Moment hierarchy for the spin-1/2 Heisenberg model on the J₁–J₂–J₃ triangular lattice, J = (1, 0.4, 0.2)

Spins 1/2 sit on the infinite J₁–J₂–J₃ triangular lattice. Its 2D cell has one site (A), and A(1,0) is A shifted by (1,0) cells. Each cell's nine bonds form three symmetry classes:
class 1, J₁ = 1: A–A(1,0), A–A(0,1), A–A(1,−1) (first neighbours, making a connected net)
class 2, J₂ = 0.4: A–A(1,1), A–A(2,−1), A–A(1,−2) (second neighbours, making separate nets)
class 3, J₃ = 0.2: A–A(2,0), A–A(0,2), A–A(2,−2) (third neighbours, making separate nets)
H = Σ J Sᵢ·Sⱼ counts each bond once, with ħ = 1. Bound the ground-state energy per site, e.

Bounds and proved ranges are rounded outwards (lower ends down, upper ends up). Gaps and percentages come from the printed numbers.

Let c₁, c₂, c₃ be the means of ⟨S·S⟩ over each class. Then e = 3c₁ + 1.2 c₂ + 0.6 c₃. Squares give a first bound. Their four-spin terms cancel by S×S = iS, and an unbonded pair is given its extreme S·S.
Let S be A's spin, and L₁ the sum over A(1,0), A(−1,0), A(0,1), A(0,−1), A(1,−1), A(−1,1), L₂ the sum over A(1,1), A(−1,−1), A(2,−1), A(−2,1), A(1,−2), A(−1,2) and L₃ the sum over A(2,0), A(−2,0), A(0,2), A(0,−2), A(2,−2), A(−2,2). For U = −2S − 0.5 L₁ − 0.09 L₂ + iS×(L₁ + 0.19 L₂) and V = 1 + S·(L₁ + 0.19 L₂),
  0 ≤ U†·U + V² = 4 + 6S·L₁ + 1.4297 S·L₂ + L₁² + 0.375 L₁·L₂ + 0.035175 L₂².
On average S·L₁ = 6c₁, S·L₂ = 6c₂, L₁² = 4.5 + 12c₁ + 12c₂ + 6c₃, L₁·L₂ ≤ 3 + 12c₁ + 12c₃ and L₂² ≤ 9 + 12c₂, so 52.5 c₁ + 21.0003 c₂ + 10.5 c₃ ≥ −9.941575.
Multiplying by 2/35 gives e ≥ −0.56809 + R, with the remainder R = −0.00002 c₂ (rounded away from zero). Since c₂ ≤ 1/4, R ≥ −0.00001. So e ≥ −0.5681.

Any state bounds e from above. These repeat a unit along the given cell vectors, perhaps with commuting or disjoint gates on top, so that interval arithmetic can evaluate them on the infinite lattice.
optimized unit | repeated by | e ≤
13 unentangled spins | (5,−3) (1,2) | −0.2062
seven spins with 63 commuting gates exp(−iθSᶻSᶻ), one a bond, in local axes | (3,−7) (1,0) | −0.3714
one 16-site cluster | (3,2) (2,−4) | −0.4300
one 16-site cluster joined by three 4-site gates | (3,2) (2,−4) | −0.4320

The matrix ⟨P†Q⟩ over any list of operators is positive semidefinite in every state. A ground state averaged over symmetries keeps its energy, so entries can be equated under translations and 12 point operations, and many vanish or coincide by spin symmetries and time reversal. Optimizing over the remaining entries, or moments, is a semidefinite program, whose dual certificate is verified in interval arithmetic. The list is centred on A, with 1 included, and reach is the sum of an operator's sites' distances from the centre, in bonds. For example, with A, A(1,0), A(1,1) as sites 0 to 2, the matrix's real part, summed over components, includes
P \ Q | S₀ | S₁ | S₂ | iS₀×S₁ | iS₀×S₂
S₀ | 3/4 | c₁ | c₂ | −c₁ | −c₂
S₁ | c₁ | 3/4 | c₁ | c₁ | 0
S₂ | c₂ | c₁ | 3/4 | 0 | c₂
iS₀×S₁ | −c₁ | c₁ | 0 | 3/8 − (1/2)c₁ | (1/2)c₁
iS₀×S₂ | −c₂ | 0 | c₂ | (1/2)c₁ | 3/8 − (1/2)c₂

rung | operators added (how many) | moments | e ≥ | relative gap to −0.4320 | uncertified c₁, c₂, c₃ | seconds
1 | Sᵢ to reach 1 (19) | 8 | −0.6188 | 43% | −0.188, −0.096, 0.098 | <0.1
2 | Sᵢ to reach 2 (61) | 24 | −0.6188 | 43% | −0.188, −0.107, 0.121 | <0.1
3 | Sᵢ·Sⱼ on bonds to reach 2 (99) | 152 | −0.5573 | 29% | −0.158, −0.049, −0.040 | 0.1
4 | Sᵢ×Sⱼ on bonds to reach 2 (99) | 331 | −0.4962 | 15% | −0.178, 0.017, 0.031 | 0.6
5 | rank-2 SᵢSⱼ on bonds to reach 2 (99) | 331 | −0.4962 | 15% | −0.178, 0.017, 0.031 | 0.7
6 | products of spins two steps apart to reach 2 (342) | 1320 | −0.4938 | 14% | −0.181, 0.022, 0.038 | 4
7 | Sᵢ to reach 4 (217); Sᵢ·Sⱼ on bonds to reach 3 (243); rank-2 SᵢSⱼ on bonds to reach 3 (243) | 2797 | −0.4924 | 14% | −0.183, 0.027, 0.040 | 31
Rank 2 is the symmetric traceless part of the tensor product, and pairs two steps apart get all three products. The levels of a 7-site simplex require 12c₁ + 6c₂ + 3c₃ ≥ −2.25, but rungs 1, 2 and 3 have −2.538, −2.535 and −2.310. Rung 4 has −1.941.

Starting from rung 6's −0.4938, each group of operators is either dropped or extended by one shell, and the extensions' gains were used to choose rung 7:
operators | e ≥ if dropped | next reach (how many) | moments | e ≥ if extended
Sᵢ | −0.4952 | 3 (127) | 1344 | −0.4927
Sᵢ·Sⱼ on bonds | −0.4939 | 3 (243) | 1801 | −0.4938
Sᵢ×Sⱼ on bonds | −0.4952 | 3 (243) | 2268 | −0.4931
rank-2 SᵢSⱼ on bonds | −0.4938 | 3 (243) | 2741 | −0.4938
products of spins two steps apart | −0.4962 | not run | – | –
Dropping products of spins two steps apart costs most, 0.0024 or 3.9% of that rung's gap. Of the extensions that were run, that of Sᵢ gains most, 0.0011 or 1.8% of that rung's gap. Adding Sᵢ·Sⱼ on bonds gained 0.0615 at first, but only 0.0001 of that is lost by dropping them now.

Rung 7 raises the −0.5681 worked out above to −0.4924, with a separate certificate that isn't printed. So −0.4924 ≤ e ≤ −0.4320, which is 0.2258 to 0.2862 below the unentangled state's −0.2062. Minimizing and maximizing a mean under rung 6 and e ≤ −0.4320 bounds it too.
symmetry-averaged mean | rung 7, uncertified | best trial state | proved range
c₁ | −0.183 | −0.162 | −0.203 to −0.097
c₂ | 0.027 | 0.040 | −0.146 to 0.176
c₃ | 0.040 | 0.009 | −0.121 to 0.199
S·S on A–A(2,1) (2 steps) | 0.006 | not run | −0.091 to 0.129
S·S on A–A(3,0) (2 steps) | −0.015 | not run | −0.180 to 0.170
S·S on A–A(3,2) (3 steps) | 0.004 | not run | −0.189 to 0.227
S·S on A–A(4,1) (3 steps) | 0.005 | not run | not run
S·S on A–A(4,3) (4 steps) | −0.004 | not run | not run

At other values of J₃, rung 6 and a state with commuting gates, its repeating unit and angles chosen afresh for each row, give these bounds, beside the rung's uncertified means:
J₃ | e ≥ | e ≤ | relative gap | c₁ | c₂ | c₃ | S·S on A–A(2,1)
−0.4 | −0.7980 | −0.7512 | 6.2% | −0.14 | −0.09 | 0.22 | −0.07
−0.2 | −0.6700 | −0.6162 | 8.7% | −0.15 | −0.08 | 0.20 | −0.06
0 | −0.5583 | −0.4883 | 14% | −0.16 | −0.06 | 0.16 | −0.03
0.4 | −0.5098 | −0.3920 | 30% | −0.17 | 0.08 | −0.08 | 0.04
0.6 | −0.5794 | −0.4457 | 30% | −0.15 | 0.10 | −0.14 | 0.04
1 | −0.7774 | −0.6081 | 28% | −0.11 | 0.09 | −0.18 | 0.04